A ring of 18 squares around 1/4 of a flux quantum

· · A B · ·
· C D E F ·
· G ○ H I ·
· J ○ K L M
N O P Q R ·

A flux f = 1/4 threads the hole ○, and the lettered unit squares are field-free, with Neumann walls. Bound the lowest eigenvalue λ₁ of the continuum magnetic Laplacian.

Bounds, including those on the difference between two levels, are rounded outwards (lower ones down, upper ones up). Gaps and that difference come from the printed bounds.

For an upper bound, let ψ have constant modulus, and let its phase change only across the strips from the hole to the outside: G, J and P of length 1; AD and HI of length 2; KLM of length 3. They add like resistors, to Σ1/length = 13/3, so λ₁ ≤ (π/2)²/(18×13/3) ≤ 0.0317.

From below, split ψ into its means on the squares and a remainder, which costs at least π². That gives 1/λ₁ ≤ 1/a + 1/π², where a is the lowest level of the squares' graph Laplacian, with the phase π/2 on OP. Less 0.0154, that matrix has these Gaussian pivots:

square | neighbours | diagonal | pivot
A | B D | 1.9846 | 1.985
B | A E | 1.9846 | 1.481
C | D G | 1.9846 | 1.985
D | A C E | 2.9846 | 1.805
E | B D F H | 3.9846 | 2.314
F | E I | 1.9846 | 1.552
G | C J | 1.9846 | 1.263
H | E I K | 2.9846 | 2.398
I | F H L | 2.9846 | 1.632
J | G O | 1.9846 | 1.164
K | H L Q | 2.9846 | 2.376
L | I K M R | 3.9846 | 2.604
M | L | 0.9846 | 0.601
N | O | 0.9846 | 0.985
O | J N P | 2.9846 | 1.091
P | O Q | 1.9846 | 1.068
Q | K P R | 2.9846 | 1.409
R | L Q | 1.9846 | 0.00048

All 18 are positive, so a > 0.0154 and λ₁ ≥ 0.0153. On Crouzeix–Raviart triangles of diameter h:

h | edges | Liu's bound | linear Ritz | gap/Ritz | time
1 | 122 | 0.0169 | 0.0213 | 21% | 10 ms
1/2 | 460 | 0.0180 | 0.0198 | 9.1% | 30 ms
1/4 | 1784 | 0.01853 | 0.01922 | 3.6% | 60 ms
1/8 | 7024 | 0.01873 | 0.01901 | 1.5% | 0.2 s

Given Liu's bound on a higher level, Lehmann–Goerisch with quartic elements encloses two.

f | graph bound | given | λ₁ | λ₂ | strips' bound
1/10 | 0.00252 | λ₃ ≥ 0.353 | 0.003097 to 0.003099 | 0.2440 to 0.2441 | π²/1950 ≤ 0.00507
1/5 | 0.00998 | λ₃ ≥ 0.392 | 0.01222 to 0.01223 | 0.2036 to 0.2037 | 2π²/975 ≤ 0.0203
1/4 | 0.0153 | λ₃ ≥ 0.411 | 0.01886 to 0.01887 | 0.1835 to 0.1836 | π²/312 ≤ 0.0317
3/10 | 0.0216 | λ₃ ≥ 0.428 | 0.02668 to 0.02669 | 0.1644 to 0.1645 | 3π²/650 ≤ 0.0456
2/5 | 0.0357 | λ₃ ≥ 0.453 | 0.04412 to 0.04413 | 0.1314 to 0.1315 | 8π²/975 ≤ 0.0810
9/20 | 0.0415 | λ₃ ≥ 0.46 | 0.05148 to 0.05149 | 0.1201 to 0.1202 | 27π²/2600 ≤ 0.103
1/2 | 0.0440 | λ₃ ≥ 0.462 | 0.05458 to 0.05460 | 0.1157 to 0.1158 | π²/78 ≤ 0.127

At f = 1/2 they avoid crossing by 0.0611 to 0.0613, and the lower quartic state has these probabilities, in percent and uncertified:

  ·   · 6.4 7.3   ·   ·
  · 2.9 5.4 7.5 8.5   ·
  · 0.9   ○ 8.0 8.7   ·
  · 0.1   ○ 7.5 8.5 9.3
0.8 1.0 3.1 6.2 7.9   ·